One electron on the bare nuclei of C₄H₈ (SMILES C=CCC)

The 12 nuclei of C₄H₈ are fixed by this idealized Z-matrix, in bohr and degrees:
C1
C2 C1 2.55
C3 C2 2.85 C1 124
C4 C3 2.85 C2 111 C1 −120
H5 C1 2.05 C2 121 C3 180
H6 C1 2.05 C2 122 C3 0
H7 C2 2.05 C1 119 H5 0
H8 C3 2.05 C2 109 C1 120
H9 C3 2.05 C2 111 C1 5
H10 C4 2.05 C3 111 C2 −60
H11 C4 2.05 C3 111 C2 60
H12 C4 2.05 C3 110 C2 180
One nonrelativistic electron in ℝ³ has H = −½Δ − Σ Zᵢ/rᵢ in atomic units. We enclose the deepest levels of this ion, C₄H₈³¹⁺.

Bounds are rounded outwards (lower ones down, upper ones up). Percentages come from the printed numbers.

Near a nucleus Z, the other 11 attract by Φ + U₁ + U₂ + …, where the multipole Uₗ has the angular mean square (Mₗrˡ)²/(2l+1), so M₁ is the field. Its 1s level should be near e = −Z²/2 − Φ. Distances are shown rounded, but all sums use them unrounded.
C1: Φ = 6/2.55 + 6/4.77 + 6/6.73 + 2×1/2.05 + 1/3.97 + 1/6.06 + 1/5.02 + 1/7.52 + 1/6.66 + 1/8.42 ≈ 6.497, so e ≈ −24.497. The fields, 0.92 from C2, 0.26 from C3, 0.24 from H5, 0.24 from H6 and 7 more, combine to M₁ = 1.19; M₂ = 0.442 and M₃ = 0.211.
C2: Φ = 6/2.55 + 6/2.85 + 6/4.70 + 1/4.01 + 1/4.03 + 1/2.05 + 1/4.02 + 1/4.06 + 2×1/5.18 + 1/6.48 ≈ 7.756, so e ≈ −25.756. The fields, 0.92 from C1, 0.74 from C3, 0.27 from C4, 0.24 from H7 and 7 more, combine to M₁ = 0.730; M₂ = 0.485 and M₃ = 0.239.
C3: Φ = 6/4.77 + 2×6/2.85 + 1/6.63 + 1/5.27 + 1/4.20 + 2×1/2.05 + 2×1/4.06 + 1/4.04 ≈ 7.762, so e ≈ −25.762. The fields, 0.74 from C2, 0.74 from C4, 0.26 from C1, 0.24 from H8 and 7 more, combine to M₁ = 0.800; M₂ = 0.235 and M₃ = 0.231.
C4: Φ = 6/6.73 + 6/4.70 + 6/2.85 + 1/8.39 + 1/7.31 + 1/5.35 + 1/4.01 + 1/4.08 + 3×1/2.05 ≈ 6.675, so e ≈ −24.675. The fields, 0.74 from C3, 0.27 from C2, 0.24 from H10, 0.24 from H11 and 7 more, combine to M₁ = 1.00; M₂ = 0.220 and M₃ = 0.199.

Cutting space into disjoint balls and their exterior, with Neumann conditions, lowers every level. For a nucleus alone in a ball of radius d, the slopes of hydrogen's regular s and p solutions at Zd give floors, in units of Z²: C (d = 0.9) has its first two levels above −0.504×36 and −0.183×36; H (d = 0.6) has no level under −2.557. In C3's ball the others attract by at most Σ Z/(distance − 0.9) ≈ 6/3.87 + 2×6/1.95 + 1/5.73 + 1/4.37 + 1/3.30 + 2×1/1.15 + 2×1/3.16 + 1/3.14, which rounds up to 11.2. The exterior's potential is harmonic, so it is lowest on some ball's surface. For each ball, here are that attraction, the floors under its first two levels, and the floor under the potential on its surface.
ball | others | first | second | surface
C1 | 9.2 | −27.4 | −15.8 | −15.9
C2 | 11.1 | −29.3 | −17.7 | −17.8
C3 | 11.2 | −29.4 | −17.8 | −17.9
C4 | 9.5 | −27.7 | −16.1 | −16.2
H9 (the worst H) | 10.6 | −13.2 | – | −12.3
So at most 4 levels lie under ρ = −17.9, set by C3's surface, and the ground energy is at least −29.4, against −512 for the united atom.

With that count, Temple's lower bound lies about σ²/(−17.9 − e) under the energy of a trial function with variance σ². A plain 1s has σ² ≈ M₁²/Z² + 9M₂²/2Z⁴ + 45M₃²/Z⁶. The factor 1 + Σ Uₗ(1/(lZ²) + r/((l+1)Z)), over l ≤ L, cancels those multipoles and gains about 9M₁²/4Z⁴ + 15M₂²/2Z⁶ + 525M₃²/8Z⁸.
C1: σ² ≈ 1.19²/36 + 0.442²/288 + 0.211²/1037 ≈ 0.040, and with every remainder bounded it is at most 0.041, costing 0.041/6.60 = 0.0062. Polarizing gains 0.0025 + 3.1×10⁻⁵ + 1.7×10⁻⁶, and leaves σ² ≤ 0.0011, 0.00014, 7.4×10⁻⁵ for L = 1, 2, 3.
C2: σ² ≈ 0.730²/36 + 0.485²/288 + 0.239²/1037 ≈ 0.016, and with every remainder bounded it is at most 0.016, costing 0.016/7.86 = 0.0020. Polarizing gains 0.00093 + 3.8×10⁻⁵ + 2.2×10⁻⁶, and leaves σ² ≤ 0.00093, 8.7×10⁻⁵, 1.5×10⁻⁵ for L = 1, 2, 3.
C3: σ² ≈ 0.800²/36 + 0.235²/288 + 0.231²/1037 ≈ 0.018, and with every remainder bounded it is at most 0.019, costing 0.019/7.86 = 0.0024. Polarizing gains 0.0011 + 8.9×10⁻⁶ + 2.1×10⁻⁶, and leaves σ² ≤ 0.00029, 8.5×10⁻⁵, 1.9×10⁻⁵ for L = 1, 2, 3.
C4: σ² ≈ 1.00²/36 + 0.220²/288 + 0.199²/1037 ≈ 0.028, and with every remainder bounded it is at most 0.029, costing 0.029/6.78 = 0.0043. Polarizing gains 0.0017 + 7.8×10⁻⁶ + 1.5×10⁻⁶, and leaves σ² ≤ 0.00036, 9.1×10⁻⁵, 4.1×10⁻⁵ for L = 1, 2, 3.

Lehmann's method treats the 4 functions together: if (H−λ)(H−ρ) is negative on the span of m of them, m levels lie between λ and ρ. Terms between sites are bounded by Cauchy–Schwarz. This and Ritz's upper bounds take 0.4 s of interval arithmetic. The table has each level's enclosure without polarization, its widths before rounding as L grows, and the best enclosure.
level | near | L=0 | widths at L=1, 2, 3 | best | width/Φ
1 | C3 | [−25.7649, −25.7624] | 6×10⁻⁵, 3×10⁻⁵, 3×10⁻⁵ | [−25.76362, −25.76358] | 0.0005%
2 | C2 | [−25.7581, −25.7560] | 0.0001, 3×10⁻⁵, 3×10⁻⁵ | [−25.75701, −25.75697] | 0.0005%
3 | C4 | [−24.6792, −24.6749] | 5×10⁻⁵, 1×10⁻⁵, 6×10⁻⁶ | [−24.676686, −24.676679] | 0.0001%
4 | C1 | [−24.5027, −24.4965] | 0.0002, 2×10⁻⁵, 1×10⁻⁵ | [−24.49905, −24.49903] | 0.0003%

The C levels spread over at least 1.26, from C3 up to C1. To more digits C1's e is in [−24.4965408, −24.4965407], so level 4 lies between 0.00248 and 0.00251 below it. The balls' −29.4 was 14% too low.